Effective mass along ∇z from the ground state's density, in a body-centred tetragonal lattice with space group I4₁/amd

In the infinite continuum, H = −∇² + (∇²√ρ)/√ρ has ground state √ρ, where

ρ = 1 + 0.5 C₁
C₁ = cos 2x sin y sin z + cos x cos 2y cos z

The coordinates are the phases of the reciprocal basis vectors, in which ∇² = ∂x² + ∂y² + 1.5∂z². For small k along ∇z the lowest band is φ|k|². Bound φ = m/m*, which is also a mean-field condensate's superfluid fraction at this density.

Bounds are rounded outwards (lower ones down, upper ones up). Percentages come from the printed numbers.

For periodic u, the state √ρ exp(iκ(z + u)) has energy κ²J, where J = ⟨ρ|∇(z + u)|²⟩ is a mean over the cell. The best u is exact to order κ², so φ = min J/1.5. Subdividing the cell proves 0.29 ≤ ρ ≤ 1.71, so φ ≥ 0.29. By Cauchy–Schwarz, any conserved current also gives a lower bound. A uniform one gives φ ≥ 1/⟨1/ρ⟩ ≥ 0.92, and straight streamlines (Leggett) the mean of each line's harmonic mean, φ ≥ 0.93. At fixed z, ρ averages to 1, so no u(z) improves on φ ≤ 1.

Any u has a residual r = ∇·ρ∇(z + u), and correcting it would lower J by exactly ⟨r (−∇·ρ∇)⁻¹ r⟩. Replacing ρ there by its extremes puts the minimum between J − R/0.29 and J − R/1.71, where R = ⟨r (−∇²)⁻¹ r⟩. These seven waves are needed, with −∇²f = tf:

wave | t | mean square
f₁ = cos 2x sin y cos z − cos x cos 2y sin z | 6.5 | 1/4
f₂ = cos x sin y cos 2z | 8 | 1/8
f₃ = cos 2x sin 2z + cos 2y sin 2z | 10 | 1/2
f₄ = cos 3x sin y cos 2z − cos x sin 3y cos 2z | 16 | 1/4
f₅ = cos 4x sin 2z − cos 4y sin 2z | 22 | 1/2
f₆ = cos 3x sin 3y cos 2z | 24 | 1/8
f₇ = cos 4x cos 2y sin 2z + cos 2x cos 4y sin 2z | 26 | 1/4

∇z·∇C₁ = 1.5 f₁. So u = 0 has r = 0.75 f₁ and R = 0.75²×(1/4)/6.5 ≈ 0.02163, giving 0.950 ≤ φ ≤ 0.992. Next vary u in f₁.

−∇·(C₁∇f₁) = −f₂ − (5/8) f₃ − 2 f₄ + (11/8) f₅ + 3 f₆ − (13/8) f₇

With coefficient c₁, J = 1.5 − 0.375 c₁ + 1.625 c₁². Near its minimum, u = 0.12 f₁ has J ≈ 1.47840 and
r = −0.03 f₁ + 0.06 f₂ + 0.0375 f₃ + 0.12 f₄ − 0.0825 f₅ − 0.18 f₆ + 0.0975 f₇.
Then R ≈ 0.000801 (its largest parts being 28% from f₄, 21% from f₆ and 19% from f₅), so 0.9837 ≤ φ ≤ 0.9853. The best u has the symmetry of ∇z·∇ρ, and all such waves up to a cutoff give:

symmetrized waves in u | J/1.5 ≤ | φ ≥ | φ ≤ | width/(1 − φ) | time
2 with t ≤ 6.5 | 0.9856 | 0.9839 | 0.9854 | 10% | 0.7 ms
5 with t ≤ 10 | 0.9855 | 0.9841 | 0.9853 | 8.0% | 0.7 ms
11 with t ≤ 18.5 | 0.98535 | 0.98442 | 0.98520 | 5.2% | 0.7 ms
25 with t ≤ 32 | 0.985072 | 0.985009 | 0.985061 | 0.35% | 1 ms
57 with t ≤ 58 | 0.9850520 | 0.9850472 | 0.9850512 | 0.027% | 1 ms
126 with t ≤ 102.5 | 0.98505030 | 0.98505013 | 0.98505028 | 0.0010% | 2 ms

So 1.01517660 ≤ m*/m ≤ 1.01517677. Second order in ρ − 1 gives 1 − 0.02163/1.5, which is provably too high, by about 3.5% of 1 − φ. Along ∇x, φ lies in [0.9749, 0.9750], so that direction is heavier.

Changing the modulation gives:

ρ | second order | certified φ
1 + 0.25 C₁ | 0.9964 | [0.9963, 0.9964]